Ising model on the simple cubic lattice, with J₁, J₃ and h

The infinite simple cubic lattice consists of the integer points (x, y, z), with metric R² = x² + y² + z². Each site has a spin σ = ±1, and H = Σ J σᵢσⱼ − Σ h σᵢ, counting each pair once, with couplings labelled by symmetry class.

class | R² | example | pairs per site
1 | 1 | (0,0,0) to (1,0,0) | 3
3 | 3 | (0,0,0) to (1,1,1) | 4

Bound the ground-state energy per site, E₀, for (J₁, J₃, h) = (2, −1, 5), (3, −1, 1), (−3, 1, 1) and (−8, 1, 1).

With spatial averages M = ⟨σ⟩ and C = ⟨σᵢσⱼ⟩, the energy per site is E = 3J₁C₁ + 4J₃C₃ − hM. An inequality that holds in every state of a small cluster can be averaged over all the cluster's symmetry images. That makes it a linear constraint on these moments in any configuration, periodic or not. Below, a, b, c, … are the values on a cluster's sites, in order, and brackets give the classes of their pairs. Each step adds a constraint that the last optimum violates, and minimizes E again. The steps were picked from a wider search, with the final certificate known.

For (2, −1, 5), E = −5M + 6C₁ − 4C₃. Term by term, E ≥ −15 at the moments (M, C₁, C₃) = (1, −1, 1).
On the pair a (0,0,0), b (1,0,0) [in class 1], L₁ = ⟨(1−a)(1−b)⟩ = 1 − 2M + C₁ ≥ 0. It was −2 at the last optimum; now linear programming gives E ≥ −10 at (0, −1, 1).
On the tetrahedron a (1,1,0), b (0,0,1), c (0,0,0), d (1,0,0) [bc, cd, da in class 1; ab in 3], one of a = b, b ≠ c, c ≠ d, d ≠ a must fail. Their failure rates obey (1 − C₃)/2 + 3(1 + C₁)/2 ≥ 1, or L₂ = 2 + 3C₁ − C₃ ≥ 0. It was −2; now E ≥ −23/3 at (1/3, −1/3, 1).
On a (0,0,0), b (1,0,0), c (0,1,0), d (0,0,1), e (1,1,1) [ab, ac, ad in 1; bc, bd, be, cd, ce, de in a further class 2, with R² = 2; ae in 3], ⟨(2a+b+c+d−e−1)²⟩ = 9 − 8M + 12C₁ − 4C₃ ≥ 1, as the sum is odd, so L₃ = 2 − 2M + 3C₁ − C₃ ≥ 0. It was −2/3; now E ≥ −13/2 at (1/2, 0, 1).
The certificate is E + 13/2 = (3/4)L₁ + (7/4)L₃ + (9/4)(1 − C₃), in which no term is negative. From above, a search of periodic cells suggests σ = −1 only at (0,0,0), with periods (1,1,1), (1,−1,1), (−1,1,1) (4-site cell). Per cell 6 of 12 and 0 of 16 pairs are antiparallel, which matches the optimum, so E₀ = −13/2.
Relative to the ordering energy (a uniformly random configuration’s energy minus this one’s), 13/2, the gap went 131%, 54%, 18%, 0, and dropping one constraint reopens it to 7.7% (L₁) or 18% (L₃). For general couplings the multipliers are (3h − 6J₁)/4 on L₁, (6J₁ − h)/4 on L₃ and (h − 6J₁ − 16J₃)/4 on (1 − C₃). Varying J₃ alone, the proof holds for J₃ ≤ −7/16. Above −7/16 the structure is beaten by σ = −1 only where x + y + z ≡ 0 mod 2 (2-site cell, rock-salt order), with moments (0, −1, −1).

For (3, −1, 1), E = −M + 9C₁ − 4C₃. With L₁ to L₃, E ≥ −7 at (0, −1/3, 1).
The certificate is E + 7 = (5/2)L₂ + (1/2)L₃ + (1 − C₃). Take σ = −1 only where y + z ≡ 0 mod 2 (2-site cell). Per cell 4 of 6 and 0 of 8 pairs are antiparallel, which matches the optimum, so E₀ = −7.
Relative to the ordering energy, 7, dropping one constraint reopens the gap to 71% (L₂) or 4.8% (L₃). As C₁ = −1/3 + (1/3)L₂ − (1/3)(1 − C₃), any configuration within ε of E₀ has −1/3 − (1/3)ε ≤ C₁ ≤ −1/3 + (2/15)ε.

For (−3, 1, 1), E = −M − 9C₁ + 4C₃. With L₁ to L₃, E ≥ −14 at (1, 1, −1).
On (0,0,0), (1,1,1) [in class 3], L₄ = ⟨(1−a)(1−b)⟩ = 1 − 2M + C₃ ≥ 0. It was −2; now E ≥ −13 at (0, 1, −1).
On the tetrahedron a (1,1,0), b (1,0,0), c (0,0,0), d (0,0,1) [ab, bc, cd in 1; da in 3], one of a = b, b = c, c = d, d ≠ a must fail. Their failure rates obey 3(1 − C₁)/2 + (1 + C₃)/2 ≥ 1, or L₅ = 2 − 3C₁ + C₃ ≥ 0. It was −2; now E ≥ −7 at (0, 1/3, −1).
The certificate is E + 7 = (1/2)L₄ + 3L₅ + (1/2)(1 + C₃). Take σ = −1 only where z ≡ 0 mod 2 (2-site cell). Per cell 2 of 6 and 8 of 8 pairs are antiparallel, which matches the optimum, so E₀ = −7.
Relative to the ordering energy, 7, the gap went 100%, 86%, 0, and dropping one constraint reopens it to 9.5% (L₄) or 86% (L₅). The simpler choice of σ = +1 everywhere has moments (1, 1, 1), so the certificate's nonzero term is 1 + C₃ = 2, and it lies (1/2)·2 = 1 above the lower bound.

For (−8, 1, 1), E = −M − 24C₁ + 4C₃. With L₁ to L₅, E ≥ −21 at (1, 1, 1).
The certificate is E + 21 = (1/2)L₄ + (7/2)L₅ + (27/2)(1 − C₁). Take σ = +1 everywhere. Per cell 0 of 3 and 0 of 4 pairs are antiparallel, which matches the optimum, so E₀ = −21.
Relative to the ordering energy, 21, dropping one constraint reopens the gap to 33% (L₅). Dropping just L₄ costs nothing. For general couplings the multipliers are h/2 on L₄, (8J₃ − h)/2 on L₅ and (3h − 6J₁ − 24J₃)/2 on (1 − C₁). Varying h alone, the proof holds for 0 ≤ h ≤ 8.

The searches whose results were kept took 0.9 s.